Delsarte–Yudin and Cohn–Woo three-point bounds for 22 axes on ℝP³ with the Gaussian core exp(−3r²)

N = 22 undirected axes in ℝ⁴ act as classical particles. Two at an angle θ have the distance r = sin θ. (As unit quaternions they are orientations of a rigid body, and θ is half the rotation angle.) The energy E sums exp(−3r²) over all 231 pairs, and E₀ is its minimum.

Bounds are rounded outwards (lower ones down, upper ones up). The percentages that pairs and triples leave or close come from the printed bounds, and shares of the slack are rounded so that they add up.

With t = cos²θ, a pair has f(t) = exp(3t − 3). The zonal polynomials of ℝP³ are P₁ = (4t − 1)/3, P₂ = (16t² − 12t + 1)/5, P₃ = (64t³ − 80t² + 24t − 1)/7, P₄ = (256t⁴ − 448t³ + 240t² − 40t + 1)/9, … By the addition theorem, each structure factor S_k = 1 + (1/11) Σ_pairs P_k(t) is a sum of squares. For h = Σ c_k P_k,
E = 242 c₀ − 11 h(1) + Σ_pairs (f − h) + 11 Σ_(k≥1) c_k S_k,
so E₀ ≥ 242 c₀ − 11 h(1) if h ≤ f and c₁, c₂, … ≥ 0.

Where should h touch f? The uniform moments are ⟨t^j⟩ = 1/4, 1/8, 5/64, 7/128, … If S₁ to S_m vanished, a particle's 21 partners would have Σ t^j = 22⟨t^j⟩ − 1 = 9/2, 7/4, 23/32, 13/64, … up to j = m. Rule m, the Gauss or Radau quadrature for these sums, puts w partners at each root t of a polynomial. As f's derivatives are nonnegative, its Hermite interpolant there is an h ≤ f. Each has c_k ≥ 0, and proves E₀ ≥ 11 Σ w f. The last column is the rule's own 1 + Σ w P_(m+1)(t), which no real configuration can make negative. All entries are calculated from the unrounded t and w.
m | polynomial | t (w) | f(t) | lower bound | S_(m+1)
1 | 14t − 3 | 3/14 (21) | 0.09469 | 21.87 | −2.5
2 | t(18t − 7) | 0 (9.43), 7/18 (11.57) | 0.04979, 0.1599 | 25.514 | −0.35
3 | 96t² − 42t + 1 | 0.025 (10.74), 0.412 (10.26) | 0.05371, 0.1715 | 25.6949 | 2.6
At m = 4, the rule has a root outside (0, 1). Rule 3 has S₅ = 0.96, S₆ = −0.37, S₇ = 2.0, S₈ = 1.0, S₉ = 1.0. Imposing S_k ≥ 0 up to k = 16 gives 25.6992.

For an explicit h of degree 3, round the nodes to 0.05, 0.05, 0.4, 0.4 (doubled where h is tangent). Calculated unrounded and shown to 6 decimals, f's divided differences are
order 0: 0.057844, 0.057844, 0.165299, 0.165299
order 1: 0.173533, 0.307013, 0.495897
order 2: 0.381372, 0.539667
order 3: 0.452274
h = 0.057844 + 0.173533(t − 0.05) + 0.381372(t − 0.05)² + 0.452274(t − 0.05)²(t − 0.4)
= 0.049669 + 0.154617t + 0.155235t² + 0.452274t³
= 0.143061 + 0.394086 P₁ + 0.22518 P₂ + 0.049467 P₃.
Here f − h = (t − 0.05)²(t − 0.4)² f⁽⁴⁾(ξ)/24 ≥ 0, h(1) = 0.81179 and E₀ ≥ 25.691.

Could real particles follow rule 3? Call its shells A, B. The polynomials ℓ_a = Σ ℓ_ak P_k that are 1 on shell a and 0 on the others are 0.4192 − 1.9382 P₁, 0.5808 + 1.9382 P₁. Sums of their products would be uniform averages, so a pair in shell c, at t, would carry 22 Σ ℓ_ak ℓ_bk P_k(t)/n_k − ℓ_a(1)δ_bc − ℓ_b(1)δ_ac triangles with the other sides a and b, where n_k = 1, 9 counts harmonics. The table uses the unrounded t and ℓ.
ab on c | Gram determinant (best signs) | count
AA on A | 0.932 | 4.153
AB on A | 0.57 | 5.589
BB on A | 0.281 | 4.669
AA on B | 0.57 | 5.853
AB on B | 0.281 | 4.889
BB on B | 0.293 | 4.369
The counts aren't all integers.

For three distinct particles x, y, z let u = x·y, v = x·z, p = y·z − uv and q = (1 − u²)(1 − v²). The zonal polynomials of the azimuths about x become Q₀ = 1, Q₁ = p, Q₂ = (3p² − q)/2, Q₃ = (5p³ − 3pq)/2, Q₄ = (35p⁴ − 30p²q + 3q²)/8, Q₅ = (63p⁵ − 70p³q + 15pq²)/8, … Averaged over triples, for i, j of the parity of k, M_k[i, j] = 20⟨u^i v^j Q_k⟩ + ⟨u^(i+j) (1 − u²)^k⟩ is positive semidefinite, by the same addition theorem, and the Gram determinant requires q ≥ p². A semidefinite program adds this up to total degree D, and interval arithmetic verifies its bound.
D | moments | nearest shells t (w) with w > 0.06, uncertified | lower bound | seconds
12 | 33 | 0 (5.3), 0.06 (5.6), 0.41 (10.1) | no gain | 0.3
16 | 63 | 0.0005 (4.1), 0.04 (6.1), 0.19 (1), 0.42 (9.8) | 25.7030 | 0.97
20 | 107 | 0.002 (5.2), 0.05 (5.4), 0.4 (10.4) | 25.7086 | 4.3
24 | 168 | 0.02 (10.3), 0.29 (2), 0.42 (8.8) | 25.7093 | 44
At D = 20 and 24 the partners aren't all resolved into sharp shells. Each t is a group's mean, and the rms spread about the means is 0.04 and 0.02.

The best of 1000 numerical descents has, numerically, 6 kinds of site (6 + 6 + 3 + 3 + 2 + 2), with t from 0 to 0.502. Its verified energy gives 25.7093 ≤ E₀ ≤ 25.7408. Random positions average 34.279, so the correlation energy (the amount that the upper bound saves) is 8.538. Pairs alone leave 0.49% of the correlation energy. Triples close 0% of that at D = 12, 9.1% at D = 16, 22.6% at D = 20 and 24.3% at D = 24, leaving 0.37%.

At D = 20 the gain over pairs (uncertified) falls to 62% without M₁, 61% without M₂, 74% without M₃, 80% without M₄ and 92% without M₅. It stays above 95% without any one of q ≥ p² and M₀. These tests don't cover the other constraints. At D = 24, S₁ to S₇ are 0, 0.00022, 0.0010, 2.7, 0.59, 0.26, 1.4 in the relaxed optimum (where 0 means under 10⁻⁴) and 0.00020, 0.0016, 0.043, 2.7, 0.64, 0.31, 1.3 in the trial. On the trial, the certificate's slack comes from M₂ (45%), M₃ (15%), M₄ (10%), M₁ (8%), M₅ (7%), penalized triangles (7%) and smaller terms (8%).